Cutting planes from counting electrons and coupling spins: 5 electrons in 6 orbitals of AlC at 3.90 Å

AlC, with its nuclei 3.90 Å apart along z. We keep 5 electrons in 6 localized ROHF/cc-pVDZ orbitals of the quartet, and freeze the other 14. Filled in the mean field: 1 = s(C). Half filled: 2 = pz(Al), 3 = px(C), 4 = py(C). Empty: 5 = py(Al), 6 = pz(C).

H = Σ h_pq E_pq + ½ Σ (pq|rs)(E_pq E_rs − δ_qr E_ps), where E_pq = a_p†a_q + b_p†b_q, and a and b annihilate up and down electrons. Our bounds are for this finite model, defined by these rounded integrals, with h_pq = h_qp, (pq|rs) = (qp|rs) = (rs|pq) and all others zero. All energies are in millihartree.
h11 = −2406, h22 = −882, h33 = −2045, h44 = −2045, h55 = −726, h66 = −2003, h12 = 58, h16 = 37, h26 = 312, h45 = 29
(11|11) = 571, (11|22) = 171, (11|33) = 551, (11|44) = 551, (11|55) = 130, (11|66) = 544, (22|22) = 274, (22|33) = 167, (22|44) = 167, (22|55) = 257, (22|66) = 186, (33|33) = 574, (33|44) = 516, (33|55) = 129, (33|66) = 509, (44|44) = 574, (44|55) = 129, (44|66) = 509, (55|55) = 312, (55|66) = 144, (66|66) = 561
(12|12) = 9, (13|13) = 114, (14|14) = 114, (16|16) = 110, (23|23) = 2, (24|24) = 2, (25|25) = 16, (26|26) = 32, (34|34) = 29, (36|36) = 28, (46|46) = 28, (56|56) = 2
(11|12) = −23, (11|16) = −6, (11|26) = −92, (11|45) = −12, (22|12) = 9, (22|16) = −16, (22|26) = 27, (22|45) = 2, (33|12) = −22, (33|16) = −7, (33|26) = −84, (33|45) = −11, (44|12) = −22, (44|16) = −7, (44|26) = −84, (44|45) = −12, (55|12) = 8, (55|16) = −13, (55|26) = 35, (55|45) = 3, (66|12) = −19, (66|16) = −10, (66|26) = −91, (66|45) = −10
(12|16) = −26, (12|26) = 7, (12|45) = 1, (13|23) = −6, (13|36) = −2, (14|15) = −3, (14|24) = −6, (14|25) = 3, (14|46) = −2, (16|26) = −6, (16|45) = −1, (23|36) = −7, (24|25) = 1, (24|46) = −7, (25|56) = 5, (26|45) = 3, (34|35) = −1, (46|56) = −1

How far can a lower bound on the energy E of the lowest quartet be raised by linear inequalities that can be derived by hand, with no new matrix conditions? The variational 2-RDM (two-electron reduced density matrix) lower bound, or bootstrap, is a semidefinite program. Its unknowns are the one- and two-body moments (expectation values), and it minimizes ⟨H⟩ under conditions that the true state meets. The moments that it finds, the minimizer, need not be those of any state. They can be taken real, and averaged over spin rotations and the changes of orbitals' signs that leave H unchanged. For an open shell, averaging over rotations makes the program smaller but the bound weaker. We start with the sum rules ⟨N⟩ = 5, ⟨E_pq N⟩ = 5⟨E_pq⟩ and ⟨S²⟩ = 15/4, and with ⟨O†O⟩ ≥ 0 for every O that removes two electrons (the P condition), adds two (Q) or moves one (G). At each step we try several further conditions, and keep the cheapest that gains at least half as much as the best.

For orbital 1, say, α1 = a1†a1, β1 = b1†b1, α1′ = 1 − α1, n1 = E11, m1 = 2 − n1, q1 = n1 − 1, S1 is its spin, and z1, s1 and d1 project on zero, single and double occupation. A configuration lists the number of electrons in each orbital. The upper bound comes from a truncated configuration-interaction (CI) trial state, here CI in the configurations 211100, 201011, 011102, 211010, 111101 and 001211, at −6102.879. Its main configurations, with their weights rounded down, are 211100 92.8%, 201011 4.6%, 011102 1.6%, 211010 0.54%, 111101 0.21%, 001211 0.08%. We build several such states with the help of full CI, which is affordable here, and pick one with a small error. Full CI also guides the search, by showing how much is left to gain. Numbers are computed in floating point unless they are called proved. Proved bounds are rounded outwards. Unproved energies and gains can be off by 1 in their last digit, as we round them so that they add up. Working uses the printed numbers, an expectation value given without working uses the unrounded moments, and a 0 may be a small number rounded.

Step 1. P, Q and G give −6118.543, which leaves a gap of 15.664. We show a few of the moments, rounded, in units of 10⁻³. We mostly pick ones that differ a lot from the trial state's, or that a test below depends on.
moment | meaning | trial state | minimizer
n6 | electrons in pz(C) | 83 | 338
z1 | s(C) empty | 18 | 63
S1·S3 | spin correlation of s(C) and px(C) | 1 | 32
S2·S6 | spin correlation of pz(Al) and pz(C) | −1 | −101
S3·S6 | spin correlation of px(C) and pz(C) | 12 | 65
S4·S6 | spin correlation of py(C) and pz(C) | 1 | 50
E62 | an electron from pz(Al) to pz(C) | −16 | −190
Against the trial state, the minimizer changes the terms of H that move no electrons by +48.05. Among the others, it saves most on moving an electron from pz(Al) to pz(C) (−33.76), then a pair from s(C) to py(C) (−11.27).

To find the numbered tests, we scan thousands of simple inequalities at the minimizer, and pick a few that it breaks, favouring short ones with a large estimated gain.

(1) The spin of px(C) can couple to s(C) only while that holds one electron, and S1·S3 is −¾ in a singlet and ¼ in a triplet. So S1·S3 ≤ ¼ s1.
⟨¼ s1 − S1·S3⟩ = ¼(7) − 32 ≈ −30, which is impossible. The trial state gives 0.

(2) While s(C) holds one electron, the other orbitals have spin 1 or 2, to make 3/2 in all. Then S1·S = ½(S² + S1² − (S − S1)²) is 5/4 or −¾. So S1·S ≤ (5/4) s1.
⟨S1·S⟩ = ⟨¾ s1 + S1·S2 + S1·S3 + S1·S4 + S1·S5 + S1·S6⟩ = ¾(7) + 2 + 32 + 28 + 7 + 13 ≈ 87
⟨(5/4) s1 − S1·S⟩ = (5/4)(7) − 87 ≈ −78, which is impossible. The trial state gives 0.3.

(3) Let T = S3 + S4, the spin of px(C) and py(C), and R = S − T. They must couple to spin 3/2, so T·S = ½(S² + T² − R²) is 0 if T² = 0, and otherwise has these ranges: T² = ¾, −¾ to 5/4; T² = 2, −3/2 to 5/2. So 1 + 2 T² − 2 T·S ≥ 0.
⟨T·R⟩ = ⟨S1·S3 + S2·S3 + S3·S5 + S3·S6 + S1·S4 + S2·S4 + S4·S5 + S4·S6⟩ = 32 + 205 + 37 + 65 + 28 + 179 + 19 + 50 = 615
With T·S = T² + T·R, ⟨1 + 2 T² − 2 T·S⟩ = ⟨1 − 2 T·R⟩ = 1000 − 2(615) = −230, which is impossible. The trial state gives 1.5.

A condition's cost is its number of Lagrange multipliers: one for an equation or inequality, and r(r + 1)/2 for each spin block with r rows, which makes 2034 for P, Q and G. Its gain is the rise in the bound when we add it and solve again.
condition | cost | gain
(1) alone | 1 | 3.795
(2) alone | 1 | 2.464
(3) alone | 1 | 1.006
(2) for every choice of orbitals | 6 | 5.428
(3) for every choice of orbitals | 15 | 1.222
(1) for every choice of orbitals | 30 | 8.991
We keep (2) for every choice of orbitals, and the gap falls to 10.236.

Step 2. The unit is now 10⁻⁴.
moment | meaning | trial state | minimizer
n5 | electrons in py(Al) | 524 | 3614
s2 | pz(Al) singly occupied | 9531 | 6756
z1 | s(C) empty | 176 | 449
S1·S2 | spin correlation of s(C) and pz(Al) | −8 | −250
E62 | an electron from pz(Al) to pz(C) | −158 | −1550

(4) The spin of s(C) can't pair fully with pz(Al) and py(Al) at once. They have spin j ≤ 1, and its product with a spin ½ is at least −(j + 1)/2. So S1·(S2 + S5) ≥ −s1.
⟨s1 + S1·S2 + S1·S5⟩ = 128 + (−250) + (−201) = −323, which is impossible. The trial state gives 13.6.

(5) W = 3 S1·S5 + 2 S1·S2 vanishes unless s(C) has an unpaired electron. If only orbital 5 has one too, W ≥ −9/4, and if only 2 has, W ≥ −3/2. If both have, W is 5/4 in the quartet and −5/4 ± ½√7 in the doublets. So, rounding down, W ≥ −(21/8) s1.
⟨(21/8) s1 + 3 S1·S5 + 2 S1·S2⟩ = (21/8)(128) + 3(−201) + 2(−250) = −767, which is impossible. The trial state gives 41.

(6) X = β1′ + β3 − α1′ takes integer values, so X(X − 1) ≥ 0.
⟨½X(X − 1)⟩ = ⟨α1′ − α1′β1′ − α1′β3 + β1′β3⟩ = 513 − 449 − 355 + 210 = −81, which is impossible. The trial state gives 7.3.

A triangle inequality says that the probabilities of an occupation pattern on three spin orbitals and of its opposite have a nonnegative sum.
condition | cost | gain
(4) alone | 1 | 1.944
(5) alone | 1 | 1.189
(6) alone | 1 | 0.785
(1) alone | 1 | 1.260
(4), (5) and (6) | 3 | 1.944
(6) for every choice of orbitals | 30 | 1.043
(1) for every choice of orbitals | 30 | 4.122
(4) for every choice of orbitals | 60 | 1.944
(5) for every choice of orbitals | 120 | 1.913
all triangle inequalities | 440 | 1.677
We keep (1) for every choice of orbitals, and the gap falls to 6.114.

Step 3.
moment | meaning | trial state | minimizer
n5 | electrons in py(Al) | 524 | 2955
q4 | excess electrons in py(C) | −506 | −2380
s2 | pz(Al) singly occupied | 9531 | 7346
q4n5 | excess electrons in py(C) times electrons in py(Al) | −506 | −2583
E62 | an electron from pz(Al) to pz(C) | −158 | −1360

(7) X = q4 + n5, the electrons in py(C) and py(Al) less 1, takes integer values, so X² ≥ X.
⟨X⟩ = ⟨q4 + n5⟩ = −2380 + 2955 = 575
⟨X²⟩ = ⟨1 + n5 − s4 + 2 d5 + 2 q4n5⟩ = 10000 + 2955 − 7563 + 2(0) + 2(−2583) = 226
⟨½X(X − 1)⟩ = ½(226) − ½(575) = −174.5, which is impossible. The trial state gives 9.

(8) X = α3 + β3 + α4 + β4 − α1′ − 1 takes integer values, so X(X − 1) ≥ 0.
⟨½X(X − 1)⟩ = ⟨1 + 2 α1′ − α3 − β3 − α4 − β4 − α1′α3 − α1′β3 − α1′α4 − α1′β4 + α3β3 + α3α4 + β3α4 + α3β4 + β3β4 + α4β4⟩ = 10000 + 2(331) − 4872 − 4872 − 3810 − 3810 − 196 − 200 − 195 − 199 + 1 + 2468 + 1234 + 1234 + 2468 + 28 = −59, which is impossible. The trial state gives 0.

condition | cost | gain
(7) alone | 1 | 0.044
(8) alone | 1 | 0.086
(4) alone | 1 | 0.000
(4), (5) and (6) | 3 | 0.000
(7) for every choice of orbitals | 15 | 0.047
(8) for every choice of orbitals | 60 | 0.099
The last addition has cut the gain of (4) from 1.944 to 0.000. We keep (8) alone, and the gap falls to 6.028.

Step 4.
moment | meaning | trial state | minimizer
n5 | electrons in py(Al) | 524 | 3037
q3 | excess electrons in px(C) | 0 | −220
s2 | pz(Al) singly occupied | 9531 | 7270
q2n6 | excess electrons in pz(Al) times electrons in pz(C) | −469 | −2634
E62 | an electron from pz(Al) to pz(C) | −158 | −1342
Against the trial state, the minimizer changes the terms of H that move no electrons by +30.04. Among the others, it saves most on moving an electron from pz(Al) to pz(C) (−20.73), then a pair from s(C) to py(C) (−10.52).

(9) X = α3 + β3 − α1′ takes integer values, so X(X − 1) ≥ 0.
⟨½X(X − 1)⟩ = ⟨α1′ − α1′α3 − α1′β3 + α3β3⟩ = 329 − 198 − 201 + 1 = −69, which is impossible. The trial state gives 0.

(10) X = m1 − q2 − n6, or 3 less the electrons in s(C), pz(Al) and pz(C), takes integer values, so X² ≥ X.
⟨X⟩ = ⟨m1 − q2 − n6⟩ = 659 − (−2672) − 2926 = 405
⟨X²⟩ = ⟨1 + m1 + n6 + 2 z1 − s2 + 2 d6 − 2 m1q2 − 2 m1n6 + 2 q2n6⟩ = 10000 + 659 + 2926 + 2(319) − 7270 + 2(141) − 2(−1) − 2(926) + 2(−2634) = 117
⟨½X(X − 1)⟩ = ½(117) − ½(405) = −144, which is impossible. The trial state gives 9.

condition | cost | gain
(9) alone | 1 | 0.038
(10) alone | 1 | 0.027
(7) alone | 1 | 0.037
(7) for every choice of orbitals | 15 | 0.072
(10) for every choice of orbitals | 20 | 0.027
(9) for every choice of orbitals | 30 | 0.475
We keep (9) for every choice of orbitals, and the gap falls to 5.553.

In one more step we solve with 7 conditions, but the one that we would keep narrows the gap by under 1%. We stop without it.

Erdahl's T1 condition is ⟨O†O + OO†⟩ ≥ 0 for any sum O of products of three annihilators. The three-body terms cancel. T2 is like T1, but for products of a creator followed by two annihilators. T2′ extends T2 by letting each of its two squares add its own single annihilators, on any of the same orbitals, to O.
These four additions cost 67, and close 65% of the gap. Leaving out each addition in turn would lose 0.688, 4.023, 0.000 and 0.475. So (8) could now be dropped. For comparison, P, Q and G would leave 10.714 with all of T1 at a cost of 2695, or 3.127 with all of T2′ at a cost of 30201. On top of all of T2′, our inequalities would still gain 1.142, so it doesn't imply them all.

For the member of the multiplet with Sz = S, which S₊ annihilates, instead of the average over rotations, P, Q and G alone would cost 5772 and leave an energy gap of 1.587.

For the conditions that we kept, the Lagrange multipliers write H as a constant plus terms with nonnegative expectation values (a sum-of-squares certificate, too long to print). Rounding them and the trial state, checking in exact arithmetic and rounding the result outwards proves −6108.433 ≤ E ≤ −6102.879.
Evaluating the certificate in the trial state shows where the remaining gap is, rounded so as to add up: 1.004 in P, 1.699 in Q, 2.790 in G, 0.058 in (2) for every choice of orbitals and 0.002 in (1) for every choice of orbitals. The other conditions have under 0.001 each. Full CI gives −6104.454, so 1.575 of the gap is the trial state's own error.